A Schur complement for two bosons and an impurity on a tetrahedron

The bonds ⟨ij⟩ are 1–2, 1–3, 1–4, 2–3, 2–4, 3–4. Two bosons hop with amplitude −t and an impurity with −t′. Two bosons on one site have energy U, and each boson on the impurity's site adds V. Enclose the lowest eigenvalue E₀ for
  (a) t = 3; t′ = 2; U = 3; V = 3
  (b) t = 1; t′ = 2; U = −8; V = 1
  (c) t = 1; t′ = 4; U = −8; V = −2

Bounds, including intermediate ones, are rounded outwards (lower ones down, upper ones up). Percentages come from the rounded numbers as printed.

(a) Let ψ depend on the particles' sites, in the order named. No off-diagonal element is positive, so by Perron–Frobenius some ground state is nonnegative and has every symmetry. Up to the site permutations (1 2 3 4) and (1 2), and exchanging the bosons, the amplitudes (with their weights) are ψ₁ on [1,1,1] (4), ψ₂ on [1,1,2] (12), ψ₃ on [1,2,1] (24), ψ₄ on [1,2,3] (24). The weight w counts the configurations that share an amplitude. H is symmetric for the squared norm Σ wψ², and ⟨H⟩ = Σ wψ(Hψ)/Σ wψ². On the amplitudes, H acts as
  (Hψ)₁ = 9ψ₁ − 6ψ₂ − 18ψ₃
  (Hψ)₂ = −2ψ₁ − ψ₂ − 6ψ₃ − 12ψ₄
  (Hψ)₃ = −3ψ₁ − 3ψ₂ − 5ψ₃ − 10ψ₄
  (Hψ)₄ = −6ψ₂ − 10ψ₃ − 8ψ₄

Single out ψ₄, which has the lowest diagonal entry. Call its index a, and write Hₐₖ for the coefficient of ψₖ in (Hψ)ₐ. The block Q of the other amplitudes has no positive off-diagonal element. So for any positive vector u, it exceeds the diagonal matrix of the ratios dₖ = (Qu)ₖ/uₖ by a sum of squares. Eliminating those amplitudes then proves H ≥ E, if E is below every dₖ and Σₖ HₐₖHₖₐ/(dₖ − E) ≤ Hₐₐ − E. With u = (1, …, 1) the ratios are −15, −9, −11, and E = −22.29 passes:
  72/(−9 + 22.29) + 100/(−11 + 22.29) ≤ 14.2751 ≤ −8 + 22.29 = 14.29.

With u = (7, 8, 8) the ratios are −129/7, −35/4, −85/8, and E = −22.11 passes:
  72/(−35/4 + 22.11) + 100/(−85/8 + 22.11) ≤ 14.0963 ≤ −8 + 22.11 = 14.11.

For an upper bound, ψ = (4, 5, 5, 6) has Hψ = (−84, −115, −112, −128) and ⟨H⟩ = (−1344 − 6900 − 13440 − 18432)/(64 + 300 + 600 + 864) ≤ −21.9452. Second-order perturbation theory, Hₐₐ − Σₖ HₐₖHₖₐ/(Hₖₖ − Hₐₐ), gives −8 − 72/7 − 100/3 ≈ −51.619, provably too low.

Hence −22.11 ≤ E₀ ≤ −21.9452, a gap of 0.75% of the trial energy's depth below the best unsymmetrized configuration (at 0). Numerically (uncertified) E₀ ≈ −21.9609, so the lower bound has 90% of the slack.

(b) Now
  (Hψ)₁ = −6ψ₁ − 6ψ₂ − 6ψ₃
  (Hψ)₂ = −2ψ₁ − 12ψ₂ − 2ψ₃ − 4ψ₄
  (Hψ)₃ = −ψ₁ − ψ₂ − 3ψ₃ − 6ψ₄
  (Hψ)₄ = −2ψ₂ − 6ψ₃ − 4ψ₄

Single out ψ₂. With u = (1, …, 1) the ratios are −12, −10, −10, and E = −16.36 passes:
  12/(−12 + 16.36) + 2/(−10 + 16.36) + 8/(−10 + 16.36) ≤ 4.3247 ≤ −12 + 16.36 = 4.36.

With u = (3, 1, 1) the ratios are −8, −12, −10, and E = −15.58 passes:
  12/(−8 + 15.58) + 2/(−12 + 15.58) + 8/(−10 + 15.58) ≤ 3.5755 ≤ −12 + 15.58 = 3.58.

For an upper bound, ψ = (16, 20, 6, 7) has Hψ = (−252, −312, −96, −104) and ⟨H⟩ = (−16128 − 74880 − 13824 − 17472)/(1024 + 4800 + 864 + 1176) ≤ −15.5523. Second-order perturbation theory gives −12 − 2 − 2/9 − 1 ≈ −15.222, provably too high.

Hence −15.58 ≤ E₀ ≤ −15.5523, a gap of 0.37% of the trial energy's depth below the best unsymmetrized configuration (at −8). Numerically E₀ ≈ −15.5593, so the lower bound has 75% of the slack.

(c) Now
  (Hψ)₁ = −12ψ₁ − 12ψ₂ − 6ψ₃
  (Hψ)₂ = −4ψ₁ − 16ψ₂ − 2ψ₃ − 4ψ₄
  (Hψ)₃ = −ψ₁ − ψ₂ − 8ψ₃ − 10ψ₄
  (Hψ)₄ = −2ψ₂ − 10ψ₃ − 6ψ₄

Single out ψ₂. With u = (1, …, 1) the ratios are −18, −19, −16, and E = −24.66 passes:
  48/(−18 + 24.66) + 2/(−19 + 24.66) + 8/(−16 + 24.66) ≤ 8.4844 ≤ −16 + 24.66 = 8.66.

With u = (3, 1, 1) the ratios are −14, −21, −16, and E = −23.22 passes:
  48/(−14 + 23.22) + 2/(−21 + 23.22) + 8/(−16 + 23.22) ≤ 7.2151 ≤ −16 + 23.22 = 7.22.

For an upper bound, ψ = (20, 16, 6, 5) has Hψ = (−468, −368, −134, −122) and ⟨H⟩ = (−37440 − 70656 − 19296 − 14640)/(1600 + 3072 + 864 + 600) ≤ −23.1473. Second-order perturbation theory gives −16 − 12 − 1/4 − 4/5 = −29.05, provably too low.

Hence −23.22 ≤ E₀ ≤ −23.1473, a gap of 0.65% of the trial energy's depth below the best unsymmetrized configuration (at −12). Numerically E₀ ≈ −23.1578, so the lower bound has 86% of the slack.